An interlayer exciton

The carriers' planes are d = 0.2 apart, so v = 1/√(r² + 0.04). In excitonic units the relative motion in the continuum plane has H = −½∇² + V, with V = −v. Enclose E, the second level with angular momentum m = 2.

Bounds are rounded outwards (lower ones down, upper ones up), and coefficients so as to lower each tangent and raise the parabola; even an exact value may get a small safety margin. Gaps and percentages come from the printed numbers.

On radial functions, with measure r dr, H = −½(d²/dr² + (1/r)d/dr) + 2/r² + V. Near 0, v ≈ 5 − 62.5r², and far out v ≈ 1/r − 0.02/r³. Since V ≥ −1/r, the Coulomb level with one node, n = 7/2, gives E ≥ −1²/(2·3.5²) = −2/49. V is convex in 1/r, so it lies above its tangent at r = 12, −0.00003 − 0.9996/r. Hence E ≥ −0.00003 − 0.9996²/(2·3.5²) ≥ −0.04082. V is concave in r², so it lies below the parabola −0.05999 + 0.000032r² that touches at r = 25. Its frequency is ω = √0.000064, so E ≤ −0.05999 + 5ω ≤ −0.01998.

Some values, each from the unrounded v:
r | r·v | V | tangent | parabola
0.5 | 0.928 | −1.86 | −2.00 | −0.0600
2 | 0.995 | −0.498 | −0.500 | −0.0599
4 | 0.999 | −0.250 | −0.250 | −0.0595
8 | 1.00 | −0.125 | −0.125 | −0.0579
10 | 1.00 | −0.100 | −0.100 | −0.0568
20 | 1.00 | −0.0500 | −0.0500 | −0.0472
40 | 1.00 | −0.0250 | −0.0250 | −0.00879
80 | 1.00 | −0.0125 | −0.0125 | 0.145

Temple's E ≥ ⟨H⟩ − variance/(ρ − ⟨H⟩) needs a floor ρ under all but two levels of m = 2. The tangent at r = 20, with n = 9/2, gives −0.00001 − 0.9999²/(2·4.5²) ≥ −0.0247. That is used as ρ.

Lehmann's and Ritz's bounds from r² (1 + αr)exp(−αr), with a geometric sequence of α chosen afresh in each row. The moments (uncertified) are Ritz's, and the variance is that of the mixture with the highest Temple bound. Gaps are relative to the binding at the best upper bound.
functions | first α | ratio | ⟨r⟩ | ⟨v⟩ | variance | lower | upper | gap/binding | seconds, given the α
2 | 0.2 | 3 | 19.1 | 0.0722 | 5.1e-5 | −0.0433 | −0.0398 | 0.086 | 0.006
3 | 0.24 | 2 | 17.4 | 0.0772 | 1.0e-5 | −0.04127 | −0.04063 | 0.016 | 0.007
4 | 0.2 | 1.3 | 16.6 | 0.0794 | 6.2e-5 | −0.04087 | −0.04045 | 0.010 | 0.008
6 | 0.06 | 2 | 16.9 | 0.0796 | 4.2e-6 | −0.040787 | −0.040719 | 0.0017 | 0.01
9 | 0.3 | 1.3 | 16.5 | 0.0815 | 3.6e-7 | −0.0407589 | −0.0407519 | 1.7e-4 | 0.01
13 | 0.08 | 1.5 | 16.5 | 0.0814 | 1.7e-10 | −0.040755132 | −0.040755120 | 2.9e-7 | 0.02

So −0.040755132 ≤ E ≤ −0.040755120. Half of the variance comes from r < 3.9 with two functions, and from r < 43 with 13. Relative to the binding energy, the earlier lower bounds fall short of the best upper one by 0.15% (Coulomb) and 0.16% (tangent).

Varying d:
d | tangent | parabola | lower | upper
0.07 | −0.04083 | −0.01998 | −0.040809 | −0.040808
0.14 | −0.04083 | −0.01998 | −0.040787 | −0.040786
0.2 | −0.04082 | −0.01998 | −0.040756 | −0.040755
0.28 | −0.04081 | −0.01998 | −0.040699 | −0.040698
0.56 | −0.04075 | −0.01998 | −0.040378 | −0.040374